Density-matrix bounds for HNO⁺ as O–N–H bends, (5e, 4o)

The model geometry is Cs, with these bond lengths in Å: N–O 1.12; N–H 1.08. Angle: H–N–O 125°. From there the angle O–N–H is set to θ = 90°, 105°, 120°, 135°, 150°, 165° and 180°. At each point H is the Coulomb Hamiltonian of 5 electrons in the 4 natural orbitals of a ²A′ CASSCF/STO-3G solution, with 5 inner orbitals (5 a′) kept full. This finite model is defined by its integrals in double precision, and its lower bounds say nothing about the continuum.

Orbitals at 120° (Cs labels; main atomic weights):
1 (a′): in-plane π(N–O); O 2p 49%, N 2p 40%
2 (a″): π(N–O); O 2p 56%, N 2p 44%
3 (a′): in-plane π*(N–O); O 2p 48%, N 2p 38%
4 (a″): π*(N–O); N 2p 56%, O 2p 44%

E(θ) is H's lowest doublet eigenvalue, in millihartree (mEh) from −127.748 hartree. The correlation energy will mean its depth below Φ, the high-spin determinant of these orbitals with most weight in that state. How do the lower bounds hold up along this path, and what do they prove about its shape?

Energy bounds are rounded outwards (lower ones down, upper ones up). The gaps and percentages that follow come from the printed numbers, and are rounded up where marked ≤.

⟨H⟩ is linear in the one- and two-electron density matrices (the moments), so its minimum under conditions that every state obeys is a lower bound, here certified in interval arithmetic. The minimizing moments are called the optimum. With annihilators a, occupations n = a†a and their total N, ⟨B†B⟩ ≥ 0 for any linear combination B of monomials aa (D), a†a† (Q) or a†a (G). For aaa (T1) or a†aa (T2), the three-electron terms cancel in ⟨B†B + BB†⟩ ≥ 0. With S_z = S = 1/2, the sum rules are ⟨X(N↑ − 3)⟩ = ⟨X(N↓ − 2)⟩ = ⟨XS₊⟩ = 0 for X = 1 or a†a.

Full CI gives the trial state Ψ (²A′), which is numerically exact, so the gaps below are the lower bounds' own slack.
θ | natural occupations | weight of Φ | correlation energy | E ≤
90° | 1.97 1.91 1.03 0.10 | 0.94 | 76.0 | −35.527
105° | 1.97 1.90 1.03 0.10 | 0.93 | 79.8 | −66.858
120° | 1.97 1.90 1.03 0.10 | 0.93 | 81.3 | −81.530
135° | 1.97 1.90 1.03 0.10 | 0.93 | 81.1 | −83.191
150° | 1.97 1.90 1.03 0.10 | 0.93 | 80.6 | −75.861
165° | 1.97 1.90 1.03 0.10 | 0.94 | 80.2 | −65.497
180° | 1.97 1.90 1.03 0.10 | 0.94 | 80.1 | −60.407

Lower bounds, with each gap as a share of the correlation energy:
θ | DQ | DQG | DQG+T1 | DQG+T1+T2
90° | −149.1 (149%) | −39.01 (4.6%) | −35.557 (0.039%) | −35.528 (≤ 0.0014%)
105° | −184.8 (148%) | −70.72 (4.8%) | −67.067 (0.26%) | −66.859 (≤ 0.0013%)
120° | −199.6 (145%) | −85.44 (4.8%) | −82.049 (0.64%) | −81.531 (≤ 0.0013%)
135° | −199.8 (144%) | −86.98 (4.7%) | −84.180 (1.2%) | −83.192 (≤ 0.0013%)
150° | −191.4 (143%) | −79.60 (4.6%) | −77.523 (2.1%) | −75.862 (≤ 0.0013%)
165° | −181.4 (145%) | −69.87 (5.5%) | −68.05 (3.2%) | −65.498 (≤ 0.0013%)
180° | −178.3 (147%) | −67.28 (8.6%) | −64.33 (4.9%) | −61.370 (1.2%)
mean seconds | 0.04 | 0.08 | 0.1 | 0.3

Next is the DQG optimum, uncertified. An eigenvalue is the least value of a condition's mean square over B with coefficients of norm 1 (– if above −10⁻⁵). At 165° and 180° another doublet is so close that the optimum may resemble a mixture of states.
θ | DQG gap | largest difference from Ψ's occupations | T1 eigenvalue | T2 eigenvalue | gap closed by T1
90° | 3.483 | 0.012 | −0.0056 | −0.0061 | 99.1%
105° | 3.862 | 0.013 | −0.0058 | −0.0063 | 95%
120° | 3.91 | 0.013 | −0.0059 | −0.0067 | 87%
135° | 3.789 | 0.012 | −0.0057 | −0.0066 | 74%
150° | 3.739 | 0.022 | −0.0053 | −0.0058 | 56%
165° | 4.373 | 0.18 | −0.0054 | −0.0078 | 42%
180° | 6.873 | 0.48 | −0.0057 | −0.010 | 43%

At 90°, Ψ has the leading weights |2210⟩ 0.938, |2012⟩ 0.032, |1121⟩ 0.028 (digits are occupations of that point's natural orbitals, in order). The DQG optimum violates T1, for example on orbitals 1 [in-plane π(N–O)], 2 [π(N–O)], 3 [in-plane π*(N–O)] and 4 [π*(N–O)]. Take B₁ = a₂↓a₂↑a₁↓ and B₂ = a₄↓a₃↓a₂↑ (braces are anticommutators).
rounded mean of | Ψ | DQG
{B₁†, B₁} = n₁↓n₂↑n₂↓ + (1−n₁↓)(1−n₂↑)(1−n₂↓) = 1 − n₁↓ − n₂↑ − n₂↓ + n₁↓n₂↑ + n₁↓n₂↓ + n₂↑n₂↓ | 0.9379 | 0.9322
{B₂†, B₂} = n₂↑n₃↓n₄↓ + (1−n₂↑)(1−n₃↓)(1−n₄↓) | 0.0086 | 0.0092
{B₁†, B₂} = −[n₂↑ + (1−n₂↑)]a†₁↓a†₂↓a₄↓a₃↓ = −a†₁↓a†₂↓a₄↓a₃↓ | −0.0896 | −0.1045
In the last column the cross term's size exceeds the Cauchy–Schwarz limit √(0.9322×0.0092) = 0.0926. For B = B₁ + 7B₂, ⟨B†B + BB†⟩ = 0.9322 + 49×0.0092 − 14×0.1045 = −0.0800, against 0.1049 in Ψ. Alone, this 2×2 block gives E ≥ −38.87, closing 4.0% of the gap.

At 120°, Ψ has the leading weights |2210⟩ 0.933, |2012⟩ 0.034, |1121⟩ 0.031. The DQG optimum violates T1, for example on orbitals 1 [in-plane π(N–O)], 2 [π(N–O)], 3 [in-plane π*(N–O)] and 4 [π*(N–O)]. Take B₁ = a₂↓a₂↑a₁↓ and B₂ = a₄↓a₃↓a₂↑.
rounded mean of | Ψ | DQG
{B₁†, B₁} = n₁↓n₂↑n₂↓ + (1−n₁↓)(1−n₂↑)(1−n₂↓) = 1 − n₁↓ − n₂↑ − n₂↓ + n₁↓n₂↑ + n₁↓n₂↓ + n₂↑n₂↓ | 0.9337 | 0.9277
{B₂†, B₂} = n₂↑n₃↓n₄↓ + (1−n₂↑)(1−n₃↓)(1−n₄↓) | 0.0095 | 0.0101
{B₁†, B₂} = −[n₂↑ + (1−n₂↑)]a†₁↓a†₂↓a₄↓a₃↓ = −a†₁↓a†₂↓a₄↓a₃↓ | 0.0936 | 0.1081
In the last column the cross term's size exceeds the Cauchy–Schwarz limit √(0.9277×0.0101) = 0.0968. For B = B₁ − 7B₂, ⟨B†B + BB†⟩ = 0.9277 + 49×0.0101 − 14×0.1081 = −0.0908, against 0.0888 in Ψ. Alone, this 2×2 block gives E ≥ −85.33, closing 2.8% of the gap.

At 180°, where the DQG gap is largest in mEh, Ψ has the leading weights |2210⟩ 0.936, |2012⟩ 0.036, |1121⟩ 0.027. The DQG optimum violates T1, for example on orbitals 1, 2 [π(N–O)] and 3, 4 [π*(N–O)]. Take B₁ = a₃↓a₂↓a₂↑ and B₂ = a₄↓a₂↑a₁↓.
rounded mean of | Ψ | DQG
{B₁†, B₁} = n₂↑n₂↓n₃↓ + (1−n₂↑)(1−n₂↓)(1−n₃↓) = 1 − n₂↑ − n₂↓ − n₃↓ + n₂↑n₂↓ + n₂↑n₃↓ + n₂↓n₃↓ | 0.0356 | 0.0439
{B₂†, B₂} = n₁↓n₂↑n₄↓ + (1−n₁↓)(1−n₂↑)(1−n₄↓) | 0.0169 | 0.0137
{B₁†, B₂} = −[n₂↑ + (1−n₂↑)]a†₂↓a†₃↓a₄↓a₁↓ = −a†₂↓a†₃↓a₄↓a₁↓ | −0.0245 | −0.0282
In the last column the cross term's size exceeds the Cauchy–Schwarz limit √(0.0439×0.0137) = 0.0245. For B = B₁ + 2B₂, ⟨B†B + BB†⟩ = 0.0439 + 4×0.0137 − 4×0.0282 = −0.0141, against 0.0052 in Ψ. Alone, this 2×2 block gives E ≥ −66.78, closing 7.3% of the gap.

One point's lower bound and another's upper bound enclose E(180°) − E(135°), which the trial energies put at 22.784.
conditions | at least | at most | width over that
DQG | −67.28 − (−83.191) = 15.911 | −60.407 − (−86.98) = 26.573 | 47%
DQG+T1 | −64.33 − (−83.191) = 18.861 | −60.407 − (−84.180) = 23.773 | 22%
DQG+T1+T2 | −61.370 − (−83.191) = 21.821 | −60.407 − (−83.192) = 22.785 | 4.2%
DQG+T1 proves that 135° is the lowest of these points in this orbital space, whereas DQG cannot rule out 120°.